Cutting a 14-site piece of the square lattice into fragments: lower bounds in the Hubbard model

The sites, with one orbital each, lie on a square grid:

 1   2   3   4   5   6   7
 8   9  10  11      12  13
            14

The 17 nearest-neighbour bonds are 1–2–…–7, 8–9–10–11, 12–13, 1–8, 2–9, 3–10, 4–11, 6–12, 7–13 and 11–14. The Hamiltonian is H = −t Σ hᵢⱼ + Σ εᵢnᵢ + U Σ nᵢ↑nᵢ↓, where hᵢⱼ = Σσ (c†ᵢσ cⱼσ + h.c.) hops along a bond. Here t = 1 and U = 4, so energies are in units of t. The site energy εᵢ is 3 on site 3, and 0 elsewhere.

We bound E₀, the lowest energy of this finite lattice model with seven electrons, using interacting pieces of at most six sites.

Bounds are rounded outwards (lower ones down, upper ones up, after a tiny safety margin that can shift even round values), unless marked “about”. Gaps and percentages come from the printed numbers.

From above, the best determinant found gives −10.286 and a Lanczos vector of spin 1/2 over 364,364 determinants gives E₀ ≤ −11.483, with a hopping energy of −13.1. For a lower bound, put xᵢ = nᵢ − 1 and qᵢ = xᵢ²/2. Since Σxᵢ = −7, the on-site terms equal 4Σqᵢ + 3x₃ − 11, and any multiple μ(Σxᵢ + 7) can be subtracted. If H is cut into pieces, E₀ is at least the sum of their lowest eigenvalues, each taken over all electron numbers N and spins S (Anderson's bound).

Start with the bonds. Each term is shared equally among those of the 17 pieces that contain it. Here μ = −3.6, which leaves a constant of 14.2. Like pieces share a row.

piece | how many | N, S | energy ≥
−h₁₂ + 2q₁ + (4/3)q₂ + 1.8x₁ + 1.2x₂ | 6 | 1, 1/2 | −1.676
−h₁₈ + 2(q₁ + q₈) + 1.8(x₁ + x₈) | 3 | 1, 1/2 | −1.801
−h₂₃ + (4/3)(q₂ + q₃) + 1.2x₂ + 2.2x₃ | 3 | 1, 1/2 | −2.152
−h₂₉ + (4/3)(q₂ + q₉) + 1.2(x₂ + x₉) | 4 | 1, 1/2 | −1.534
−h₁₁,₁₄ + (4/3)q₁₁ + 4q₁₄ + 1.2x₁₁ + 3.6x₁₄ | 1 | 1, 1/2 | −2.201

So E₀ ≥ 14.2 − 6×1.676 − 3×1.801 − 3×2.152 − 4×1.534 − 2.201 = −16.052. The pieces' ground states disagree: ⟨q₁₁⟩ is 0.132 in {11, 14} but 0.250 in {10, 11} (the symmetry-averaged trial state has 0.224). Moving a little of a term to the piece where it contributes the higher energy raises the sum.

The next table tunes the shares, then adds a free-electron piece that spans the whole graph (its minimum is −Σ|one-electron levels|), and then lets overlapping pieces trade terms Sᵢ·Sⱼ, xᵢxⱼ and longer hops that cancel in the sum. Each entry has its own tuned μ. A piece that lies inside a larger one is dropped. A linking piece is a bond that those rings miss, with its neighbours if that makes at most six.

pieces | how many | sites in each | equal | tuned | free piece | trades | gap/hopping energy | seconds
bonds | 17 | 2 | −15.984 | −15.665 | −13.616 | −13.616 | 16% | 2.4
stars (a site and its neighbours) | 13 | 3–4 | −15.361 | −13.895 | −12.914 | −12.332 | 6.5% | 3.4
connected triples | 27 | 3 | −15.293 | −14.231 | −13.040 | −12.596 | 8.5% | 6.6
squares with linking pieces | 7 | 4–5 | −14.203 | −13.516 | −12.721 | −12.447 | 7.4% | 2.6
connected sets of four | 38 | 4 | −14.971 | −13.600 | −12.807 | −12.239 | 5.8% | 35
fused squares (joined in pairs where they share a bond) with linking pieces | 6 | 4–6 | −13.123 | −12.390 | −12.325 | −12.040 | 4.3% | 6.5
bonds with all their neighbours | 10 | 5–6 | −13.129 | −11.905 | −11.905 | −11.773 | 2.2% | 48

For the bonds with all their neighbours, the three steps remove 74%, 0% and 8% of the equal shares' gap. The stars end above the squares with linking pieces, although the latter have up to five sites. Without the free piece, the tuned bonds, stars and connected triples do worse than simply dropping U, which gives about −13.75.

Here is a whole certificate on the fused squares with linking pieces, with the shares from the column “free piece” rounded. Here μ = −2.35, which leaves a constant of 5.45. A piece's slack is its mean in the trial state less its bound.

piece | copies | N, S | energy ≥ | slack
−0.98h₁₂ − 0.99(h₁₈ + h₈₉) − 0.43h₂₃ − 0.93h₂₉ − 0.09h₃,₁₀ − 0.72h₉,₁₀ + 4(q₁ + q₈) + 3.9q₂ + 1.38q₃ + 3.83q₉ + 0.88q₁₀ + 2.34x₁ + 2.18x₂ + 0.76x₃ + 2.35x₈ + 2.17x₉ + 0.62x₁₀ | 1 | 2, 0 | −4.433 | 0.044
−0.28(h₂₃ + h₁₀,₁₁) − 0.04h₂₉ − 0.38h₃₄ − 0.4h₃,₁₀ − 0.1h₄,₁₁ − 0.19h₉,₁₀ + 0.1q₂ + 2.58q₃ + 0.58q₄ + 0.17q₉ + 1.87q₁₀ + 0.66q₁₁ + 0.09x₂ + 2.64x₃ + 0.3(x₄ + x₁₁) + 0.12x₉ + x₁₀ | 1 | 3, 1/2 | −2.151 | 0.112
−0.02h₃₄ − 0.07h₄₅ − 0.04h₄,₁₁ − 0.03h₅₆ + 0.04q₃ + 0.44q₄ + 0.28q₅ + 0.02q₆ + 0.06q₁₁ + 0.03(x₃ + x₁₁) + 0.22x₄ + 0.14x₅ + 0.02x₆ | 1 | 2, 0 | −0.141 | 0.027
−0.58h₄₅ − 0.75h₅₆ − 0.52(h₆₇ + h₆,₁₂) + 1.4q₄ + 3.72q₅ + 3.36q₆ + 1.21(q₇ + q₁₂) + 0.78x₄ + 1.94x₅ + 2.07x₆ + 0.75(x₇ + x₁₂) | 1 | 3, 1/2 | −2.282 | 0.233
−0.48h₄,₁₁ − 0.44h₁₀,₁₁ − 0.64h₁₁,₁₄ + 1.58q₄ + 1.25q₁₀ + 3.28q₁₁ + 4q₁₄ + 0.59x₄ + 0.49x₁₀ + 1.62x₁₁ + 2.12x₁₄ | 1 | 2, 0 | −1.217 | 0.160
−0.3(h₆₇ + h₆,₁₂) − 0.88(h₇,₁₃ + h₁₂,₁₃) + 0.62q₆ + 2.79(q₇ + q₁₂) + 4q₁₃ + 1.48(x₇ + x₁₂) + 2.25x₁₃ | 1 | 2, 0 | −2.063 | 0.061
−0.02h₁₂ − 0.01(h₁₈ + h₈₉) − 0.29h₂₃ − 0.03h₂₉ − 0.6h₃₄ − 0.51h₃,₁₀ − 0.35h₄₅ − 0.38h₄,₁₁ − 0.22h₅₆ − 0.18(h₆₇ + h₆,₁₂) − 0.12(h₇,₁₃ + h₁₂,₁₃) − 0.09h₉,₁₀ − 0.28h₁₀,₁₁ − 0.36h₁₁,₁₄ + 0.01x₁ + 0.08x₂ + 1.92x₃ + 0.46x₄ + 0.27x₅ + 0.26x₆ + 0.12(x₇ + x₁₂) + 0.06x₉ + 0.24x₁₀ + 0.4x₁₁ + 0.1x₁₃ + 0.23x₁₄ | 1 | free | −5.496 | 0.211

So E₀ ≥ 5.45 − 4.433 − 2.151 − 0.141 − 2.282 − 1.217 − 2.063 − 5.496 = −12.333. The slacks add up to 0.848, which is this certificate's gap up to rounding, and 27% of that lies in the piece on {4, 5, 6, 7, 12}. The best entry in the table of all the cuts gives −11.773 ≤ E₀ ≤ −11.483.